Relaxation rate of a birth–death process with self-repressed production

A count n = 0, 1, 2, … rises by one at rate b(n) = 0.5n + 20/(n + 1) (division + self-repressed production) and falls by one at rate d(n) = 0.1n(n − 1)(n − 2) + 6n/(n² + 9) (three-body loss + substrate-inhibited removal). Bound the generator's gap Δ, with no cut-off on n.

Bounds are rounded outwards (lower ones down, upper ones up), and the constant B in Hardy's inequality is rounded up. Percentages come from the printed bounds.

For any observable f, the differences f(n+1) − f(n) decay under a tridiagonal matrix whose row n is −d(n), a(n) = b(n) + d(n+1), −b(n+1). Constants drop out, so its lowest level is Δ. A positive trial vector with successive ratios v(n) gives Chen's Barta-type bound Δ ≥ inf κ(n), κ = a(n) − d(n)/v(n−1) − b(n+1)v(n).
With v = 1, κ = (3n⁸ + 12n⁷ + 61n⁶ + 131n⁵ + 314n⁴ + 137n³ + 2752n² + 3030n + 18180)/[10(n + 2)(n + 1)(n² + 9)(n² + 2n + 10)], and runs 10.1, 3.16, 719/390, 2.26, 3.69, 5.89, …. Its least value is at n = 2, so Δ ≥ 719/390.

From π(n+1)/π(n) = b(n)/d(n+1), the equilibrium π runs 0.000094, 0.0031, 0.036, 0.170, 0.330, 0.288, 0.131, 0.035, 0.0062, …, with median 4. Hardy's inequality gives Δ ≥ 1/(4B), where B is the largest product of a tail's probability and the resistance Σ1/(πb) between it and the median. From the unrounded π, the largest on each side are 0.209 × 0.902 for n ≤ 3 and 0.461 × 0.505 for n ≥ 5. So Δ ≥ 1/(4 × 0.233) ≥ 1.07.

To force κ ≥ x, take p(n) = b(n+1)v(n) from the pivots p(n) = a(n) − x − b(n)d(n)/p(n−1). Long values of b, d and a are shown to five digits, but used unrounded:
n | b | d | a | p at x = 3.81, rounded down | at 3.82, up
0 | 20 | 0 | 20.6 | 16.79 | 16.78
1 | 10.5 | 0.6 | 297/26 | 7.237 | 7.228
2 | 23/3 | 12/13 | 139/15 | 4.478 | 4.468
3 | 6.5 | 1.6 | 9.86 | 3.727 | 3.713
4 | 6 | 3.36 | 219/17 | 3.663 | 3.633
5 | 35/6 | 117/17 | 559/30 | 3.863 | 3.763
6 | 41/7 | 12.8 | 5599/203 | 4.363 | 3.838
7 | 6 | 630/29 | 40.258 | 6.572 | 2.476
8 | 56/9 | 34.258 | 515/9 | – | −32.68
As p(7) ≥ b(8), continue with v = 1. Then κ(8 + j) − 3.81 ≥ (30j⁸ + 2040j⁷ + 60709j⁶ + 1031837j⁵ + 10940893j⁴ + 73960167j³ + 310323914j² + 735446610j + 748271700)/[100(j + 10)(j + 9)(j² + 16j + 73)(j² + 18j + 90)] ≥ 0, so Δ ≥ 3.81. The pivot −32.68 shows that a finite block has a level at or below 3.82, so Δ ≤ 3.82.

The same two tests, with x optimized:
pivots kept | tail v | Δ ≥ | Δ ≤ | width over the best upper bound | seconds
2 | 1 | 1.84 | 10.8 | 235% | 0.4
3 | 1 | 1.98 | 7.32 | 140% | 0.5
5 | 1 | 2.98 | 4.56 | 41% | 0.4
6 | 1 | 3.58 | 4.06 | 13% | 0.4
8 | 1 | 3.8113 | 3.8239 | 0.33% | 0.4
9 | 1 | 3.81533 | 3.81654 | 0.032% | 0.4
11 | 1 | 3.81569 | 3.81571 | <0.001% | 0.4

So 3.81569 ≤ Δ ≤ 3.81571, a width of under 0.001% of the upper bound. Hardy reaches 28% of that bound, and v = 1 reaches 48%. The test function n has ⟨b⟩/Var n ≈ 6.095/1.405, about 1.14 times that bound (uncertified).